Saturation field of competing exchange on a six-coordinated hexagonal net, J = (−2, 1, 0.5)

Spins 1/2 sit on an infinite six-coordinated hexagonal net. Its 3D cell has six sites (A1 to A6), and A5(−1,−1,0) is A5 shifted by (−1,−1,0) cells. Each cell's 18 bonds form three symmetry classes:
class 1, J₁ = −2: A1–A2, A1–A5(−1,−1,0), A2–A4(−1,0,−1), A3–A5, A3–A6, A4–A6(0,−1,0) (making chains)
class 2, J₂ = 1: A1–A6(0,−1,0), A1–A6(0,−1,−1), A2–A3, A2–A3(0,0,−1), A4–A5, A4–A5(0,0,1) (making chains)
class 3, J₃ = 0.5: A1–A3(0,0,−1), A1–A4, A2–A5(−1,0,−1), A2–A6, A3–A4(0,0,−1), A5–A6(1,0,−1) (making chains)
H = Σ J Sᵢ·Sⱼ − h Σ Sᶻᵢ counts each bond once, with ħ = 1. Bound h*, the least h at which the fully polarized state is a ground state.

Bounds are rounded outwards (lower ones down, upper ones up). Gaps come from the printed bounds.

Let p₁, p₂, p₃ average the singlet projector Π = 1/4 − S·S by class, and n average ν = 1/2 − Sᶻ. A cell's energy exceeds the polarized state's by 12p₁ − 6p₂ − 3p₃ + 6hn. Since 0 ≤ Πᵢⱼ ≤ νᵢ + νⱼ, and the antiferromagnetic couplings sum to 3 at A1, h* ≤ 3.

Give a magnon, or one flipped spin, the amplitudes u = 1, 2, −2, 2, −2, −1 on A1, A2, A3, A4, A5, A6, changing sign with each step along the second axis. A bond's Π is then (Δu)²/2, and by class Σ(Δu)² is 4 × 1² = 4, 4 × 4² = 64 and 2 × 1² + 2 × 3² + 2 × 4² = 52. So h* ≥ (−2 × 4 + 64 + 0.5 × 52)/(2 × 18) = 41/18 > 2.277.

This optimized state lies below the polarized one for h under its entry, by interval arithmetic.
state | h* ≥
one magnon, with Bloch phases (120°, 120°, 0°) per cell | 2.395
A search for compact bound states of two, three or four magnons found none that beats one magnon.

Spread the coefficients of 12p₁ − 6p₂ − 3p₃ + 6hn over a cluster to make an operator W, perhaps with added terms whose weights cancel over equivalent places. If W ≥ 0, then summing its symmetry copies shows that no state lies below the polarized one, so h* ≤ h. Here are two of 46 clusters tried with tuned weights, each the best trade-off of bound and simplicity in its size range:
I, a pentagon: A1, A2, A3, A5, A4
II, a pentagon with two of its 15 neighbours: A1, A2, A3, A5, A4, A4(0,0,−1), A6(0,−1,−1)
The table has the best h at which a search by Newton's method certified each, to 0.001, with the number of free weights in brackets.
cluster | sites | equal weights | tuned weights | added pair terms | added three-site terms | gap relative to 2.395 | seconds
I | 5 | 3.378 | 2.410 (6) | 2.410 (12) | 2.410 (16) | 0.63% | 0.3
II | 7 | 2.955 | 2.397 (12) | 2.396 (34) | 2.396 (74) | 0.042% | 0.5

At h = 2.4, number the sites of II from 1 to 7 and share out these weights evenly:
Π, class 1, total 12: 6.265 over 1–2; 3.457 over 3–4; 2.278 over 6–7
Π, class 2, total −6: −1.16 over 1–7; −3.235 over 2–3; −2.104 over 4–5; 0.499 over 4–6
Π, class 3, total −3: −1.702 over 1–5; −1.298 over 3–6
ν, total 14.4: 2.144 over 1; 2.621 over 2; 3.727 over 3; 1.299 over 4; 3.157 over 5; 0.509 over 6; 0.943 over 7
With 1 to 6 flipped spins, W's lowest levels are 0.0025, 0.0031, 0.25, 1.2, 3.2, 8.6, and no other sector of flipped spins goes below the least of them. Interval Cholesky factorization proves W ≥ 0.0024 outside the polarized state, where it vanishes, so h* ≤ 2.4. The table's 2.397 comes from a separate certificate at that h, with the weights tuned to seven decimals.

The best upper bound is the table's entry for II with added pair terms, whose certificate isn't printed. So 2.395 ≤ h* ≤ 2.396. The two sides are only 0.001 apart.